Casimir bounds for Fe₅ as a sulfide-bridged cubane with a dangling site

All 5 sites are Fe³⁺ (s = 5/2). H = Σ J Sᵢ·Sⱼ over 7 bonds (model values, cm⁻¹):
J = 400 on 1–4, 2–4, 3–4
J = 200 on 1–2, 1–3, 2–3, 4–5
Bound E₀, the lowest of its 7776 energies, by splitting H into solvable pieces.

Bounds are rounded outwards (lower ones down, upper ones up). Gaps, the slack and its shares come from the printed numbers.

If H is a sum of pieces, E₀ is at least the sum of their lowest eigenvalues. S(A) sums the spins on the sites A, so S(A)² = Σ s(s+1) + 2Σ Sᵢ·Sⱼ. Two such spins of sizes a and b, coupled to c (written a ⊗ b → c), have S(A)·S(B) = [c(c+1) − a(a+1) − b(b+1)]/2. Images are under the 6 symmetries generated by (2 3) and (1 2).

Minimizing each bond, E₀ ≥ −4×200×(5/2)×(5/2 + 1) − 3×400×(5/2)×(5/2 + 1) = −17500. That would need S₄·S(1,2,3,5) = −4×8.75 = −35, below its minimum −27.5.

A star is a site with some of its neighbours. A linear program shares the couplings among stars:
  200 S₄·S(1,2,3,5) ≥ −200×(5/2)×(10 + 1) = −5500
  100 S₁·S(2,3,4) ≥ −100×(5/2)×(15/2 + 1) = −2125; likewise S₂·S(1,3,4) and S₃·S(1,2,4)
  100 S₄·S(1,2,3) ≥ −100×(5/2)×(15/2 + 1) = −2125
Pairs in several pieces get their full J: 2×100 = 200 on 1–2; 200 + 2×100 = 400 on 1–4 (and pairs equivalent by symmetry). So E₀ ≥ −5500 − 3×2125 − 2125 = −14000. No weights do better: ⟨Sᵢ·Sⱼ⟩ = −85/12 on 1–2, 1–3, 1–4, 2–3, 2–4, 3–4; −6.25 on 4–5 obeys all such inequalities at this energy. But it makes S(1,2,3,4)² = 35 + 2×(−6×85/12) = −50, below its minimum 0.

Adding triangles and tetrahedra:
  200 S₄·S(1,2,3,5) ≥ −200×(5/2)×(10 + 1) = −5500
  100 S(1,2,3,4)² ≥ 0
Pairs in several pieces get their full J: 2×200 = 400 on 1–4. Subtract the squares' s(s+1) terms, 400×8.75 = 3500. So E₀ ≥ −5500 − 3500 = −9000. Bicliques such as S(1,2)·S(3,4) gain nothing.

S(A)², S(B)² and S(A)·S(B) commute, so mixed pieces are solvable too, bonded or not:
  200 S₄·S(1,2,3,5) + 32 S(1,2,3,5)² is least at 5/2 ⊗ 7 → 9/2: 200×(−20) + 32×56 = −2208
  200 S₄·S(1,2,3) + 51 S(1,2,3)² is least at 5/2 ⊗ 9/2 → 2: 200×(−13.75) + 51×24.75 = −1487.75
  −64 S₅·S(1,2,3) + 17 S(1,2,3)² is least at 5/2 ⊗ 9/2 → 7: −64×11.25 + 17×24.75 = −299.25
Pairs in several pieces get their full J: 102 + 64 + 34 = 200 on 1–2; 2×200 = 400 on 1–4; 64 − 64 = 0 on 1–5. Subtract the squares' s(s+1) terms, 332×8.75 = 2905. So E₀ ≥ −2208 − 1487.75 − 299.25 − 2905 = −6900.

Any state's mean energy bounds E₀ from above. A collinear state with 4 down frustrates 1–2, 1–3, 2–3 and gives −3×2500 − 1250 + 3×1250 = −5000. In a coupled state Sᵢ acts as gᵢS(A) (projection theorem), with g = 1 at first. Joining A to B adds the energy K times the product S(A)·S(B), where K = Σ J gᵢgⱼ over the bonds between them:
  Align S(2,3) to 5: g = 1/2, inner bonds 200×6.25 = 1250.
  S₁ with S(2,3), 5/2 ⊗ 5 → 9/2: product (24.75 − 8.75 − 30)/2 = −7, K = 2×200×(1/2) = 200, energy −1400; g scales by (8.75 − 7)/24.75 = 7/99 and 92/99.
  S(1,2,3) with S₅, 9/2 ⊗ 5/2 → 7: product (56 − 24.75 − 8.75)/2 = 11.25, K = 0, energy 0; g scales by (24.75 + 11.25)/56 = 9/14 and 5/14.
  S(1,2,3,5) with S₄, 7 ⊗ 5/2 → 9/2: product (24.75 − 56 − 8.75)/2 = −20, K = 400×(1/22) + 2×400×(23/77) + 200×(5/14) = 2300/7, energy −46000/7.
So E₀ ≤ 1250 − 1400 − 46000/7 = −47050/7, with S = 9/2.

method | certified E₀ | relative gap to −6777.2
7 bonds | ≥ −17500.0 | 158%
+ 23 stars | ≥ −14000.0 | 107%
+ 5 triangles and tetrahedra | ≥ −9000.0 | 33%
+ 3 bicliques | ≥ −9000.0 | 33%
3 pieces as above | ≥ −6900.0 | 1.8%
SDP, ⟨O†O⟩ ≥ 0 for O linear in the spins (4 moments, <0.1 s) | ≥ −7875.1 | 16%
SDP, O quadratic (20 moments, <0.1 s) | ≥ −6779.7 | 0.037%
collinear | ≤ −5000.0 | 26%
coupled | ≤ −6721.4 | 0.82%
diagonalization (blocks ≤ 120, <0.1 s) | −6777.3 to −6777.2 | 0

Uncertified ⟨Sᵢ·Sⱼ⟩, averaged over images, in one of the degenerate ground states (coupled state in brackets): −0.25 (−0.25) on 1–2, −4.44 (−4.29) on 1–4, −6.49 (−7.14) on 4–5. The last split's slack, −6777.2 + 6900 = 122.8, divides among its pieces by how far their means in that state (from unrounded correlations) exceed their minima:
piece | mean | minimum | share with images
200 S₄·S(1,2,3) + 51 S(1,2,3)² | −1402.3 | −1487.75 | 70%
200 S₄·S(1,2,3,5) + 32 S(1,2,3,5)² | −2182.7 | −2208 | 21%
−64 S₅·S(1,2,3) + 17 S(1,2,3)² | −287.3 | −299.25 | 10%
Rounding makes the shares total 101%.

Diagonalization finds S = 9/2 for the ground state. It puts other total spins, led by 11/2, above −6697.2, so at least 80 cm⁻¹ higher.